A sum of squares for the transverse-field Ising model on a graph of five sites and five bonds

Each site has a spin ½ with Pauli matrices X, Y, Z, and a string is a product of these. Enclose the lowest eigenvalue E₀ of
  (a) H = Z₁Z₂ + Z₂Z₃ + 2Z₂Z₄ + 2Z₂Z₅ + Z₄Z₅ − 3X₁ − X₂ − 3X₃ − 3X₄ − 3X₅
  (b) H = −2Z₁Z₂ − 2Z₂Z₃ + 2Z₂Z₄ + 2Z₂Z₅ + 2Z₄Z₅ − X₁ − X₂ − 2X₃ − 2X₄ − 2X₅

Bounds are rounded outwards (lower ones down, upper ones up). Unless stated otherwise, percentages come from the rounded numbers as printed.

(a) Giving each term its own lowest eigenvalue, E₀ ≥ −20. The aim is to write the energy as a constant plus squares A†A, whose means cannot be negative. H is unchanged by the site permutations (1 3) and (4 5). Average the ground state over the group that these generate, and write ≃ between operators that then have equal means. Then H ≃ 2Z₁Z₂ + 4Z₂Z₄ + Z₄Z₅ − 6X₁ − X₂ − 6X₄. In A†A, two strings with real coefficients leave a cross term only if they commute, and a relative factor i reverses that. Take
  A₁ = 1 + 4Z₁Z₂ − 3iY₁Z₂
    A₁†A₁ = 26 + 8Z₁Z₂ − 24X₁
  A₂ = 12 − 2X₂ − 12X₄ − iY₂Z₄ + 7iZ₂Y₄ + 2iY₄Z₅
    A₂†A₂ = 346 − 48X₂ − 288X₄ + 34X₂X₄ + 164Z₂Z₄ − 4Y₂Y₄ + 48Z₄Z₅ + 28Z₂Z₅ ≃ 346 − 48X₂ − 288X₄ + 34X₂X₄ + 192Z₂Z₄ − 4Y₂Y₄ + 48Z₄Z₅
Let W = 12A₁†A₁ + A₂†A₂, and compare it with the energy term by term:
operator | coefficient in W | in 48H
Z₁Z₂ | 12·8 = 96 | 96
Z₂Z₄ | 192 | 192
Z₄Z₅ | 48 | 48
X₁ | 12·(−24) = −288 | −288
X₂ | −48 | −48
X₄ | −288 | −288
X₂X₄ | 34 | 0
Y₂Y₄ | −4 | 0
1 | 12·26 + 346 = 658 | 0
So 48H ≃ W − 658 − 34X₂X₄ + 4Y₂Y₄. As ⟨W⟩ ≥ 0 and no string's mean exceeds 1 in size, E₀ ≥ (−658 − 34 − 4)/48 = −29/2 = −14.5.

For an upper bound, start from the state with X₁ = X₂ = X₃ = X₄ = X₅ = 1. With c = cos θ and s = sin θ, U = exp(iθG/2) has U†PU = cP + i·sPG if P anticommutes with G. Apply U in turn for
  G = Y₂Z₅, c₁ = 15/17, s₁ = −8/17
  G = Y₂Z₄, c₂ = 12/13, s₂ = −5/13
  G = Z₂Y₃, c₃ = 24/25, s₃ = −7/25
  G = Y₁Z₂, c₄ = 24/25, s₄ = −7/25
Only products of the fixed strings have nonzero means in the starting state, so ⟨Z₁Z₂⟩ = s₄ = −7/25, ⟨Z₂Z₃⟩ = s₃ = −7/25, ⟨Z₂Z₄⟩ = c₁s₂ = −75/221, ⟨Z₂Z₅⟩ = s₁c₂ = −96/221, ⟨Z₄Z₅⟩ = 0, ⟨X₁⟩ = c₄ = 24/25, ⟨X₂⟩ = c₁c₂c₃c₄ = 20736/27625, ⟨X₃⟩ = c₃ = 24/25, ⟨X₄⟩ = c₂ = 12/13, ⟨X₅⟩ = c₁ = 15/17. This gives ⟨H⟩ = −7/25 − 7/25 + 2·(−75/221) + 2·(−96/221) − 3·(24/25) − 20736/27625 − 3·(24/25) − 3·(12/13) − 3·(15/17) ≤ −14.0344.

Hence −14.5 ≤ E₀ ≤ −14.0344, a gap of 3.3% of the trial energy's depth below the spectrum's mean (at 0). Numerically (uncertified) E₀ ≈ −14.0767, so the lower bound has 91% of the slack. Of the unrounded lower bound's slack in the ground state, in shares rounded to add up, the squares in turn hold 45%, 6%, and the leftover terms 49%.

(b) Term by term, E₀ ≥ −18. H is unchanged by the site permutation (4 5). Average the ground state over the group that this generates, and write ≃ between operators that then have equal means. Then H ≃ −2Z₁Z₂ − 2Z₂Z₃ + 4Z₂Z₄ + 2Z₄Z₅ − X₁ − X₂ − 2X₃ − 4X₄. Take
  A₁ = 2 + 3Z₂Z₄ + Z₂Z₅ + 5Z₄Z₅ − 4iZ₄Y₅
    A₁†A₁ = 55 + 22Z₂Z₄ + 34Z₂Z₅ + 26Z₄Z₅ − 8Z₂Z₄X₅ − 40X₅ ≃ 55 + 56Z₂Z₄ + 26Z₄Z₅ − 8Z₂Z₄X₅ − 40X₄
  A₂ = 3 − 2Z₁Z₂ − 3X₂ − iZ₂Y₃ + iY₂Z₄ + iY₂Z₅
    A₂†A₂ = 25 − 12Z₁Z₂ − 18X₂ − 4Z₁X₂Z₄ − 4Z₁X₂Z₅ + 6Y₂Y₃ + 6Z₂Z₄ + 6Z₂Z₅ + 2Z₄Z₅ ≃ 25 − 12Z₁Z₂ − 18X₂ − 8Z₁X₂Z₄ + 6Y₂Y₃ + 12Z₂Z₄ + 2Z₄Z₅
  A₃ = 6Z₂Z₄ + Z₂Z₅ + 2X₅ + iZ₁Y₂ − 6iZ₂Y₄
    A₃†A₃ = 78 + 12Z₄Z₅ + 24Z₂Z₄X₅ + 12Z₁X₂Z₄ − 72X₄ + 2Z₁X₂Z₅ ≃ 78 + 12Z₄Z₅ + 24Z₂Z₄X₅ + 14Z₁X₂Z₄ − 72X₄
  A₄ = 4Z₁ − 3Z₂ − 2iY₁
    A₄†A₄ = 29 − 24Z₁Z₂ − 16X₁
  A₅ = 6Z₂ − 8Z₃ − iY₂ + 6iY₃
    A₅†A₅ = 137 − 96Z₂Z₃ − 12X₂ − 96X₃ − 12Y₂Y₃
Let W = 3A₁†A₁ + 2A₂†A₂ + A₃†A₃ + 3A₄†A₄ + A₅†A₅:
operator | in W | in 48H
Z₁Z₂ | 2·(−12) + 3·(−24) = −96 | −96
Z₂Z₃ | −96 | −96
Z₂Z₄ | 3·56 + 2·12 = 192 | 192
Z₄Z₅ | 3·26 + 2·2 + 12 = 94 | 96
X₁ | 3·(−16) = −48 | −48
X₂ | 2·(−18) − 12 = −48 | −48
X₃ | −96 | −96
X₄ | 3·(−40) − 72 = −192 | −192
Z₂Z₄X₅ | 3·(−8) + 24 = 0 | 0
Z₁X₂Z₄ | 2·(−8) + 14 = −2 | 0
Y₂Y₃ | 2·6 − 12 = 0 | 0
1 | 3·55 + 2·25 + 78 + 3·29 + 137 = 517 | 0
So 48H ≃ W − 517 + 2Z₄Z₅ + 2Z₁X₂Z₄. Thus E₀ ≥ (−517 − 2 − 2)/48 = −521/48 ≥ −10.8542.

For an upper bound, start from the state with X₁ = X₂ = X₃ = X₄ = X₅ = 1. Apply U in turn for
  G = Z₁Y₂, c₁ = 21/29, s₁ = 20/29
  G = Z₂Y₄, c₂ = 4/5, s₂ = −3/5
  G = Z₂Y₃, c₃ = 4/5, s₃ = 3/5
  G = Y₄Z₅, c₄ = 24/25, s₄ = −7/25
Then ⟨Z₁Z₂⟩ = s₁ = 20/29, ⟨Z₂Z₃⟩ = s₃ = 3/5, ⟨Z₂Z₄⟩ = s₂c₄ = −72/125, ⟨Z₂Z₅⟩ = 0, ⟨Z₄Z₅⟩ = c₂s₄ = −28/125, ⟨X₁⟩ = c₁ = 21/29, ⟨X₂⟩ = c₁c₂c₃ = 336/725, ⟨X₃⟩ = c₃ = 4/5, ⟨X₄⟩ = c₂c₄ = 96/125, ⟨X₅⟩ = c₄ = 24/25. This gives ⟨H⟩ = −2·(20/29) − 2·(3/5) + 2·(−72/125) + 2·(−28/125) − 21/29 − 336/725 − 2·(4/5) − 2·(96/125) − 2·(24/25) ≤ −10.4228.

Hence −10.8542 ≤ E₀ ≤ −10.4228, a gap of 4.1% of the trial energy's depth below the spectrum's mean (at 0). Numerically E₀ ≈ −10.6329, so the lower bound has 51% of the slack. The squares hold 8%, 28%, 15%, 12%, 3%, and the leftover terms 34%.